Certifying the spin gap of an open chain of 6 sites in the Hubbard model

The six sites have one orbital each, and the five bonds are 1–2–3–4–5–6. The Hamiltonian is H = −t Σ hᵢⱼ + U Σ nᵢ↑nᵢ↓, where hᵢⱼ = Σσ (c†ᵢσ cⱼσ + h.c.) hops along a bond. Here t = 1 and U = 4, so energies are in units of t.

For four electrons in this finite lattice model, E(S) is the lowest energy with total spin S. Which spin lies lowest, and by how much?

Bounds are rounded outwards (lower ones down, upper ones up). Gaps and percentages come from the rounded numbers.

The one-electron levels are ±1.802, ±1.247 and ±0.445, so four free electrons close a shell below a gap of 0.802. Site by site, the frontier orbitals are (0.42, 0.52, 0.23, −0.23, −0.52, −0.42) at −1.247 and (0.52, 0.23, −0.42, −0.42, 0.23, 0.52) at −0.445.

S | multiplets | free electrons | E(S) ≤ (numerical eigenvector)
0 | 105 | −6.10 | −4.422
1 | 105 | −5.30 | −4.063
2 | 15 | −3.05 | −3.048

The trial states suggest Δ = E(1) − E(0) ≈ 0.359, but a positive lower bound on Δ needs a lower bound on E(1) above −4.422. We minimize ⟨H⟩ over moments for which ⟨A†B⟩ is a positive semidefinite matrix, and verify the dual solution in interval arithmetic. The sector enters as ⟨A†Z⟩ = 0 for Z = Σnᵢ − 4 and the total Sᶻ − S and S⁺, which annihilate a multiplet's top state. Operators that lead to an impossible sector are set to annihilate the state. Moments are averaged over the symmetry (1↔6, 2↔5, 3↔4). Rung 0 draws A and B from 1, cᵢσ, nᵢ, nᵢ↑nᵢ↓, cᵢ↑cᵢ↓ and the spins Sᵢ, and each later rung adds a family, all together with adjoints, spin-rotated images and i ↔ j.

rung | added | moments | seconds | E(0) ≥ | E(1) ≥ | Δ ≥ | Δ ≤
0 | – | 66 and 117 | 0.09 | −6.098 | −5.296 | −0.874 | 2.035
1 | nᵢ↓cᵢ↑ on the 6 sites | 90 and 165 | 0.1 | −5.011 | −4.529 | −0.107 | 0.948
2 | Sᶻᵢcⱼ↑ + S⁻ᵢcⱼ↓ on the 5 bonds | 150 and 291 | 0.2 | −4.539 | −4.190 | 0.232 | 0.476
3 | Sᶻᵢcₖ↑ + S⁻ᵢcₖ↓ on the 4 pairs i, k two bonds apart | 216 and 447 | 0.4 | −4.499 | −4.157 | 0.265 | 0.436
4 | nᵢcⱼ↑ on the 5 bonds | 316 and 654 | 0.9 | −4.470 | −4.096 | 0.326 | 0.407
5 | c†ⱼ↓cᵢ↑cᵢ↓ on the 5 bonds | 441 and 907 | 1.4 | −4.452 | −4.083 | 0.339 | 0.389
6 | c†ᵢσ cⱼσ′ and cᵢσ cⱼσ′ on the 5 bonds | 486 and 1028 | 1.8 | −4.449 | −4.082 | 0.340 | 0.386
7 | the spin-½ parts of c†cc, one factor per site, on the 4 connected triples | 776 and 1665 | 4.4 | −4.431 | −4.069 | 0.353 | 0.368

Rung 2 is the first to prove Δ > 0, and the last bracket is 4.2% as wide as the expected gap. For the other spins, a certified diagonalization gives E(2) ≥ −3.049. So the ground state is a singlet, and these bounds put every other spin at least 0.353 higher. Here the sectors are small enough for verified Cholesky factorizations of H − E. With the numerical eigenvectors they give −4.4221 ≤ E(0) ≤ −4.4220 and −4.0637 ≤ E(1) ≤ −4.0636, so 0.3583 ≤ Δ ≤ 0.3585. The differences of each rung's two lower bounds, 0.482, 0.349, 0.342, 0.374, 0.369, 0.367 and 0.362 from rung 1 on, are only estimates. At rung 7, a rotation-invariant mixture with only ⟨S²⟩ ≥ 2 has 776 moments and gives E(1) ≥ −4.261, a loss of 0.192. Keeping Sᶻ = 1 but dropping the condition on S⁺ gives −4.069, with no loss at these digits.

Some uncertified moments at rung 7, beside the symmetry-averaged trial states', are:

moment | S = 0, optimum | S = 0, trial | S = 1, optimum | S = 1, trial
⟨Sᶻ₁⟩ | 0.000 | 0.000 | 0.279 | 0.280
⟨Sᶻ₂⟩ | 0.000 | 0.000 | 0.135 | 0.134
⟨Sᶻ₃⟩ | 0.000 | 0.000 | 0.086 | 0.086
⟨h₁₂⟩ | 1.143 | 1.151 | 0.949 | 0.952
⟨h₂₃⟩ | 1.091 | 1.095 | 0.865 | 0.864
⟨h₃₄⟩ | 0.825 | 0.813 | 1.093 | 1.096
electrons per orbital at −1.802 | 1.835 | 1.835 | 1.825 | 1.828
electrons per orbital at −1.247 | 1.742 | 1.753 | 0.997 | 0.995
electrons per orbital at −0.445 | 0.176 | 0.165 | 0.945 | 0.947
electrons per orbital at 0.445 | 0.104 | 0.103 | 0.114 | 0.110

For other values of U the first rungs give these lower bounds on Δ.

U | E(0) ≤ | E(1) ≤ | difference | rung 1 | rung 2 | rung 3 | rung 4 | rung 5 | rung 6 | rung 7
−8 | −17.536 | −11.646 | 5.890 | 5.141 | 5.467 | 5.554 | 5.775 | 5.838 | 5.843 | 5.875
−2 | −7.967 | −6.510 | 1.457 | 1.254 | 1.341 | 1.375 | 1.438 | 1.449 | 1.450 | 1.454
1 | −5.477 | −4.851 | 0.626 | 0.560 | 0.605 | 0.612 | 0.622 | 0.624 | 0.624 | 0.625
2 | −5.017 | −4.510 | 0.507 | 0.304 | 0.449 | 0.466 | 0.494 | 0.500 | 0.501 | 0.505
8 | −3.864 | −3.646 | 0.218 | −0.531 | 0.006 | 0.052 | 0.150 | 0.172 | 0.174 | 0.203
16 | −3.486 | −3.366 | 0.120 | −0.823 | −0.164 | −0.115 | 0.008 | 0.037 | 0.044 | 0.089